Ground-state energy in the plane of matter with the image-screened repulsion 1/r − 1/√(r² + 9)

Identical classical particles lie in the plane at mean density 1, with the pair energy v(r) = 1/r − 1/√(r² + 9). Bound e₀, the infimum of the energy per particle e over all periodic configurations, with any cell and any number of particles in it.

Bounds are rounded outwards (lower ones down, upper ones up). Gaps come from the printed bounds.

The potential is a mixture of Gaussians, v = ∫ exp(−τr²) dμ with dμ = (1 − exp(−9τ)) dτ/√(πτ). Each is positive and has a positive transform, so it contributes at least the larger of 0 and [(π/τ) − 1]/2. So split v at τ = π into the narrow part s and the wide part w, with ŵ(k) = ∫₀^π (π/τ) exp(−π²k²/τ) dμ. Poisson summation gives
e = b + ½ Σ n s(r) + ½ Σ m ŵ(k),
where n is the mean number of partners at distance r, m ≥ 0 is the Bragg intensity at |k| > 0 (1 for each reciprocal vector of a lattice), and transforms use exp(−2πik·x). Both sums are nonnegative, as in Onsager's argument, so e₀ ≥ b = [ŵ(0) − w(0)]/2 ≈ (16.849556 − 1.666667)/2, which rounds down to 7.591444.

Crystals, with both sums taken over all shells and their tails bounded:
crystal | first two r (n) | ½ Σ n s | first two k (m) | ½ Σ m ŵ | e, at most
triangular | 1.075 (6), 1.861 (6) | 0.01974 | 1.075 (6), 1.861 (6) | 0.01974 | 7.63093
square | 1 (4), 1.414 (4) | 0.024934 | 1 (4), 1.414 (4) | 0.024934 | 7.64132
honeycomb | 0.877 (3), 1.52 (6) | 0.0479123 | 0.76 (1.5), 1.316 (6) | 0.0583742 | 7.69774
kagome | 0.931 (4), 1.612 (4) | 0.042334 | 0.62 (0.67), 1.075 (0.67) | 0.071154 | 7.70494
Carried to more digits, the first has e ≤ 7.63092883366.

The sums can't both be small. For any radial Schwartz function g, Σ n g(r) − Σ m ĝ(k) = ĝ(0) − g(0), so g ≤ s and ĝ ≥ −ŵ give Cohn and Kumar's bound e₀ ≥ b + [ĝ(0) − g(0)]/2. One shell, the same in r and k, satisfies this identity for every cubic in x = πr² times e⁻ˣ if 2x² − 9x + 6 = 0 and n = m = eˣ/(2x − 1). The larger root is x = 3.686, so r = 1.0832 and n = 6.260. A cubic can thus gain at most (6.260/2)(0.006115 + 0.006115), which rounds up to 0.0383. With x = πr² and y = πk², the transform takes x, x², x³ times e⁻ˣ to 1 − y, 2 − 4y + y², 6 − 18y + 9y² − y³ times e⁻ʸ. So
g = (−0.0382 + 0.0374x + 0.0585x² − 0.013x³) e⁻ˣ has
ĝ = (0.0382 − 0.0374y − 0.0585y² + 0.013y³) e⁻ʸ.
Interval arithmetic proves both inequalities for this pair, which gains 0.0382: e₀ ≥ 7.6296.

Optimized polynomials, verified in the same way. Gaps are relative to the correlation energy, 1.794, by which the upper bound undercuts the 9.425 of uncorrelated particles. The shells (uncertified) are the first with a weight over 0.001 in the relaxed optimum, the cheapest n, m ≥ 0 that obey Poisson's formula to that degree. No configuration need have them.
degree | r (n) | k (m) | lower bound | gap | seconds
3 | 1.083 (6.26) | 1.083 (6.26) | 7.62972 | 0.067% | 0.08
7 | 1.075 (6.03), 1.92 (9.31) | 1.075 (6.03), 1.92 (9.31) | 7.630809 | 0.0067% | 0.1
11 | 1.075 (6.01), 1.884 (7.32) | 1.075 (6.01), 1.884 (7.32) | 7.6308928 | 0.0020% | 0.2
19 | 1.075 (6), 1.861 (6) | 1.075 (6), 1.861 (6) | 7.630928757 | 4.3×10⁻⁶% | 0.3
31 | 1.075 (6), 1.861 (6) | 1.075 (6), 1.861 (6) | 7.63092883348 | 1.0×10⁻⁸% | 0.5
So 7.63092883348 ≤ e₀ ≤ 7.63092883366.

With the g of degree 31, Σ n (s − g) is at most twice the gap of 1.8×10⁻¹⁰ in any configuration at least as good as the best crystal here. For r ≤ 0.85, s − g ≥ 0.018, so a particle averages at most 2.0×10⁻⁸ partners there, where an ideal gas has 2.3. For r ≤ 0.95, s − g ≥ 0.0036, so a particle averages at most 1.0×10⁻⁷ partners there, where an ideal gas has 2.8. For 1.25 ≤ r ≤ 1.55, s − g ≥ 0.00066, so a particle averages at most 5.5×10⁻⁷ partners there, where an ideal gas has 2.6.